Thermal correlation of the spin-½ XYZ model on the sawtooth chain at T = 12

The infinite sawtooth chain has sites A and B in each cell (x). The bonds are A–A(1), A–B, A–B(−1) and their translates, where a bare letter means cell 0. Each site has Pauli matrices X, Y, Z, and H is the sum of XᵢXⱼ − 2 YᵢYⱼ + 4 ZᵢZⱼ over bonds. Bound ⟨Z₁Z₂⟩, where spin 1 is on A and spin 2 is on A(1), in any equilibrium state at temperature T = 12 that has all of H's symmetries.

Bounds are rounded outwards (lower ones down, upper ones up), unless marked "about". Gaps come from the printed numbers.

In equilibrium no local operator a can lower the free energy, which gives the energy–entropy balance ⟨a†[H,a]⟩/T ≥ ⟨a†a⟩ ln(⟨a†a⟩/⟨aa†⟩). The right side is convex, and so at least its tangent (1 + t)⟨a†a⟩ − c⟨aa†⟩ whenever c ≥ eᵗ.

Number the nearby sites 3 = A(−1), 4 = B, 5 = B(−1), 6 = A(2), 7 = B(1). Then [H, X₁] = 4iZ₁Y₂ + 4iZ₁Y₃ + 8iY₁Z₂ + 8iY₁Z₃ + 4iZ₁Y₄ + 8iY₁Z₄ + 4iZ₁Y₅ + 8iY₁Z₅ and [H, Z₁] = −2iY₁X₂ − 2iY₁X₃ − 4iX₁Y₂ − 4iX₁Y₃ − 2iY₁X₄ − 4iX₁Y₄ − 2iY₁X₅ − 4iX₁Y₅, and so on. Symmetry, with complex conjugation, reduces the averages needed below to m₁ = ⟨Z₁Z₂⟩, m₂ = ⟨X₁X₂⟩, m₃ = ⟨Y₁Y₂⟩, m₄ = ⟨Y₁Y₄⟩, m₅ = ⟨Z₁Z₄⟩, m₆ = ⟨Y₂Y₃⟩, m₇ = ⟨Y₂Y₅⟩, m₈ = ⟨Z₂Z₃⟩, m₉ = ⟨Z₂Z₅⟩, m₁₀ = ⟨X₁X₄⟩, m₁₁ = ⟨X₂X₃⟩ and m₁₂ = ⟨X₂X₅⟩. Each inequality is scaled to whole numbers.

For a lower bound:
a = −iY₂ + X₁Z₂ + iY₁ − Z₁X₂ has ⟨a†a⟩ = 4 − 4m₁ − 4m₂ − 4m₃, ⟨aa†⟩ = 4 + 4m₁ + 4m₂ − 4m₃ and ⟨a†[H,a]⟩ = 40 − 72m₁ − 48m₂ − 24m₃ + 16m₄ − 32m₅ − 16m₆ − 16m₇ + 32m₈ + 32m₉ − 8m₁₀ + 8m₁₁ + 8m₁₂, and with t = 2, c = 15/2 gives 32 + 54m₁ + 57m₂ − 30m₃ + 2m₄ − 4m₅ − 2m₆ − 2m₇ + 4m₈ + 4m₉ − m₁₀ + m₁₁ + m₁₂ ≥ 0.
a = −iY₂ − X₁Z₂ − iY₁ − Z₁X₂ has ⟨a†a⟩ = 4 − 4m₁ + 4m₂ + 4m₃, ⟨aa†⟩ = 4 + 4m₁ − 4m₂ + 4m₃ and ⟨a†[H,a]⟩ = 24 − 56m₁ + 16m₂ + 40m₃ + 48m₄ − 32m₅ + 16m₆ + 16m₇ + 32m₈ + 32m₉ − 24m₁₀ − 8m₁₁ − 8m₁₂, and with t = 2, c = 15/2 gives 30 + 56m₁ − 61m₂ + 32m₃ + 6m₄ − 4m₅ + 2m₆ + 2m₇ + 4m₈ + 4m₉ − 3m₁₀ − m₁₁ − m₁₂ ≥ 0.
The positive operator (1 − Z₂Z₅)(1 − Z₁Z₅) gives 1 + m₁ − m₅ − m₉ ≥ 0.
The positive operator (1 + X₂X₄)(1 − Y₂Y₄) gives 1 − m₄ + m₅ + m₁₀ ≥ 0.
The positive operator (1 + Z₂Z₄)(1 + Z₁Z₄) gives 1 + m₁ + 2m₅ ≥ 0.
Added with weights 13, 12, 99, 49, 75, these make 999 + 1548m₁ + 9m₂ − 6m₃ + 49m₄ − 2m₆ − 2m₇ + 100m₈ + m₉ + m₁₁ + m₁₂ ≥ 0. As no m exceeds 1 in size, m₁ ≥ −65/86, about −0.756.

For an upper bound:
a = X₁X₂ + Y₁Y₂ has ⟨a†a⟩ = 2 − 2m₁, ⟨aa†⟩ = 2 − 2m₁ and ⟨a†[H,a]⟩ = −32m₁ − 4m₂ + 8m₃ + 16m₄ − 32m₅ + 32m₈ + 32m₉ − 8m₁₀, and with t = 0, c = 1 gives −8m₁ − m₂ + 2m₃ + 4m₄ − 8m₅ + 8m₈ + 8m₉ − 2m₁₀ ≥ 0.
a = X₂ + X₁ − iY₁Z₂ − iZ₁Y₂ has ⟨a†a⟩ = 4 + 4m₁ + 4m₂ − 4m₃, ⟨aa†⟩ = 4 − 4m₁ + 4m₂ + 4m₃ and ⟨a†[H,a]⟩ = −48 − 80m₁ − 56m₂ + 64m₃ + 16m₄ − 96m₅ − 16m₆ − 16m₇ − 32m₈ − 32m₉ − 24m₁₀ − 8m₁₁ − 8m₁₂, and with t = 1/2, c = 5/3 gives −5 − 29m₁ − 6m₂ + 27m₃ + 2m₄ − 12m₅ − 2m₆ − 2m₇ − 4m₈ − 4m₉ − 3m₁₀ − m₁₁ − m₁₂ ≥ 0.
a = −iY₂ + X₁Z₂ − iY₁ + Z₁X₂ has ⟨a†a⟩ = 4 + 4m₁ − 4m₂ + 4m₃, ⟨aa†⟩ = 4 − 4m₁ + 4m₂ + 4m₃ and ⟨a†[H,a]⟩ = −24 − 56m₁ + 16m₂ − 8m₃ + 48m₄ − 96m₅ + 16m₆ + 16m₇ − 32m₈ − 32m₉ − 8m₁₀ + 8m₁₁ + 8m₁₂, and with t = 1, c = 11/4 gives 3 − 71m₁ + 61m₂ + 7m₃ + 12m₄ − 24m₅ + 4m₆ + 4m₇ − 8m₈ − 8m₉ − 2m₁₀ + 2m₁₁ + 2m₁₂ ≥ 0.
a = X₂ − X₁ + iY₁Z₂ − iZ₁Y₂ has ⟨a†a⟩ = 4 + 4m₁ − 4m₂ + 4m₃, ⟨aa†⟩ = 4 − 4m₁ − 4m₂ − 4m₃ and ⟨a†[H,a]⟩ = −16 − 48m₁ + 8m₂ + 48m₄ − 96m₅ + 16m₆ + 16m₇ − 32m₈ − 32m₉ − 8m₁₀ + 8m₁₁ + 8m₁₂, and with t = 3/2, c = 9/2 gives 10 − 48m₁ − 11m₂ − 42m₃ + 6m₄ − 12m₅ + 2m₆ + 2m₇ − 4m₈ − 4m₉ − m₁₀ + m₁₁ + m₁₂ ≥ 0.
The positive operator (1 + X₂X₄)(1 − Y₂Y₄) gives 1 − m₄ + m₅ + m₁₀ ≥ 0.
Added with weights 9, 8, 2, 6, 51, these make 77 − 734m₁ − m₂ − 4m₃ + 61m₄ − 237m₅ + 4m₆ + 4m₇ − m₁₀ + 2m₁₁ + 2m₁₂ ≥ 0. As no m exceeds 1 in size, m₁ ≤ 393/734, about 0.535.

Imposing this for every a on k connected sites, at 12 equally spaced t up to ±1.375, with stationarity and positive density matrices on k + 1 sites, is a semidefinite program. Gaps are relative to the size of a 14-site cluster's uncertified −0.21.
k | shapes of k sites | unknown averages | m₁ ≥ | m₁ ≤ | gap | time
1 | 2 | 6 | −1.000 | 1.000 | 952% | 0.3 s
2 | 2 | 15 | −0.668 | 0.195 | 411% | 0.3 s
3 | 4 | 117 | −0.473 | −0.009 | 221% | 6 s

At k = 3, the range is [−1.000, 1.000] without the balance inequalities, [−0.800, 0.116] with only the negative t, [−0.473, −0.006] with only the positive t, and [−0.490, −0.001] with four t up to ±1.125. Leaving out stationarity gives [−0.476, −0.006]. At other temperatures, with the t spaced to suit, it is [−0.098, −0.056] at T = 48, [−0.221, −0.065] at T = 24, [−0.748, 0.150] at T = 6 and [−0.903, 0.347] at T = 3.